Two qubits with ZZ coupling, and two modes with anisotropic and transverse coupling

With Pauli matrices X, Y, Z and untruncated oscillators a and b, in units of a's quantum,
H = 0.25(Z₁ + Z₂) + Z₁Z₂ + a†a + 0.5b†b + [(0.3(X₁ − X₂) − 0.15i(Y₁ − Y₂))a† + h.c.] + (0.6X₁ + 0.3X₂)(b + b†).
Bound the ground energy E from below, by sums of squares and by constraints on the ground state's moments.

Bounds are rounded outwards (lower ones down, upper ones up). Gaps and percentages come from the printed numbers, unless stated otherwise.

H is real and commutes with Z₁Z₂(−1)^(a†a + b†b). A Ritz state with up to 20 quanta gives E ≤ −1.82059, which is S ≈ 0.821 below the uncoupled level at −1.000. Dropping the squares A†A with A = 0.3(X₁ − X₂) − 0.15i(Y₁ − Y₂) + a and 0.5A†A with A = 1.2X₁ + 0.6X₂ + b leaves −1.125 + 0.16(Z₁ + Z₂) − 0.54X₁X₂ + 0.045Y₁Y₂ + Z₁Z₂, so E ≥ −2.6200, a gap of 0.97 S.

Any other squares A†A may be dropped too, if what remains acts on the qubits alone. Letting A combine a, a†, b, b† and qubit operators of the same symmetry gives −1.9755, closing 81% of that gap. Further terms in A, the best pair first, with the runners-up in brackets:
Z₁Z₂b and Z₁Z₂b†: −1.8846, 92% closed (in their place, the pair with Y₁Y₂b would reach about −1.8858 and that with Z₁b −1.9585).
Z₂a and Z₂a†: −1.8750, 93% closed (in their place, the pair with Z₁a would reach about −1.8750 and that with iY₁X₂a −1.8754).

Pruned and rounded, such a certificate is H = R + Σ Qᵢⱼvᵢ†vⱼ, with Q positive semidefinite and given by its lower triangle:
v = (X₁, iY₁, X₂, iY₂, iY₁Z₂, a, b, b†, Z₁Z₂b, Z₁Z₂b†),
Q = [0.728; −0.053, 0.024; 0.234, 0.043, 0.323; 0.032, −0.022, −0.049, 0.024; −0.28, 0.004, −0.212, 0.006, 0.271; 0.3, −0.15, −0.3, 0.15, 0, 1; 0.444, −0.002, 0.276, −0.004, −0.205, 0, 0.375; 0.082, −0.002, 0.024, −0.004, −0.043, 0, 0.027, 0.027; 0.086, −0.002, −0.016, −0.004, 0.044, 0, 0.025, 0.022, 0.073; −0.076, 0.002, −0.016, 0.004, 0.03, 0, −0.022, −0.025, −0.027, 0.025].
Expanding reproduces H's terms with oscillators, for example:
X₁a: 0.3
iY₁a: 0.15
X₂a: −0.3
iY₂a: −0.15
X₁b: 0.444 + 0.082 + 0.044 + 0.03 = 0.6
X₂b: 0.276 + 0.024 = 0.3
a†a: 1
b†b: 0.375 + 0.027 + 0.073 + 0.025 = 0.5
iY₁b: 0.002 − 0.002 = 0
iY₂b: 0.004 − 0.004 = 0
What remains is R = −1.422 + 0.144(Z₁ + Z₂) − 0.468(X₁X₂ − Y₁Y₂) + 0.49Z₁Z₂, whose lowest eigenvalue gives E ≥ −1.912. This short version closes 89% of the first gap.

Allowing every A that is linear in the oscillators is the same as minimizing ⟨H⟩ over moments of degree 2 with all ⟨A†A⟩ ≥ 0, and gives −1.8743. An eigenstate also has ⟨[H, O]⟩ = 0, which that optimum violates. Of the most violated cases, these four gain most, with shares from unrounded bounds:
[H, X₁b] = −0.6 − 0.3X₁X₂ − 0.5X₁b + 0.5iY₁b + 2iY₁Z₂b + 0.3(Z₁ab − Z₁a†b) has the mean 0.14. Imposed alone, it closes 57% of what is left.
[H, X₂b] = −0.3 − 0.6X₁X₂ − 0.5X₂b + 0.5iY₂b + 2iZ₁Y₂b − 0.3(Z₂ab − Z₂a†b) has the mean 0.14. Imposed alone, it closes 56% of what is left.
[H, X₁Z₂b] = −0.6Z₂ − 0.3iX₁Y₂ + 2iY₁b − 0.5X₁Z₂b + 0.5iY₁Z₂b + 0.3(X₁X₂ab − X₁X₂a†b + Z₁Z₂ab − Z₁Z₂a†b) + 0.6i(X₁Y₂ab + X₁Y₂a†b − X₁Y₂b² − X₁Y₂b†b) has the mean −0.023. Imposed alone, it closes under 1% of what is left.
[H, iY₁Z₂b] = 0.3Y₁Y₂ − 0.6Z₁Z₂ + 2X₁b + 0.5X₁Z₂b − 0.5iY₁Z₂b + 0.3i(Y₁X₂ab − Y₁X₂a†b) − 0.6(Y₁Y₂ab + Y₁Y₂a†b + Z₁Z₂ab + Z₁Z₂a†b − Y₁Y₂b² − Y₁Y₂b†b) − 1.2(Z₁Z₂b² + Z₁Z₂b†b) has the mean 0.14. Imposed alone, it closes under 1% of what is left.
A ground state has ⟨O†[H, O]⟩ ≥ 0 as well, since O cannot lower its energy. The cases that limit the fourth moments are
O = a²: ⟨0.6(X₁a†²a − X₂a†²a) − 0.3i(Y₁a†²a − Y₂a†²a) + 2a†²a²⟩ ≤ 0.
O = ab: ⟨0.6X₁a†b†a + 0.3(X₂a†b†a + X₁a†b†b − X₂a†b†b) − 0.15i(Y₁a†b†b − Y₂a†b†b) + 1.5a†b†ab⟩ ≤ 0.
O = b²: ⟨1.2X₁b†²b + 0.6X₂b†²b + b†²b²⟩ ≤ 0.

In the table O runs over the products whose commutator fits the degree, and ⟨Oᵢ†[H, Oⱼ]⟩ is a positive matrix.
constraints | moments | lower bound | gap/S | time
degree 2: squares | 65 | −1.8743 | 0.065 | 20 ms
and [H, O] | 65 | −1.8292 | 0.010 | 30 ms
and O†[H, O] | 65 | −1.8292 | 0.010 | 50 ms
degree 4: squares alone | 291 | −1.8743 | 0.065 | 0.4 s
and O†[H, O] for O = a², ab, b² | 291 | −1.8331 | 0.015 | 0.2 s
and [H, O] | 291 | −1.8228 | 0.0027 | 0.3 s
and O†[H, O] | 291 | −1.82078 | 2.3e-4 | 1 s
Squares of degree 4 alone gain nothing, as their quartic terms cannot cancel. The solver's residuals are bounded with the ground state's ‖aᵏψ‖ ≤ 0.9ᵏ and ‖bᵏψ‖ ≤ 1.8ᵏ, which follow from taking those powers for O. Maximizing ⟨H⟩ under the last row's constraints gives E ≤ −1.8168 with no trial state.

With ⟨H⟩ held below the Ritz bound, the sixth row encloses these moments of the equal mixture of ground states:
moment | first row's optimum (uncertified) | proved
⟨Z₁⟩ | −0.020 | [−0.04, −0.01]
⟨Z₂⟩ | −0.120 | [−0.15, −0.12]
⟨Z₁Z₂⟩ | −0.369 | [−0.36, −0.32]
⟨X₁a⟩ | −0.002 | [−0.004, −0.001]
⟨iY₁a⟩ | −0.020 | [−0.025, −0.021]
⟨X₂a⟩ | −0.006 | [−0.009, −0.006]
⟨iY₂a⟩ | 0.026 | [0.028, 0.033]
⟨X₁b⟩ | −1.551 | [−1.58, −1.51]
⟨X₂b⟩ | −1.537 | [−1.57, −1.49]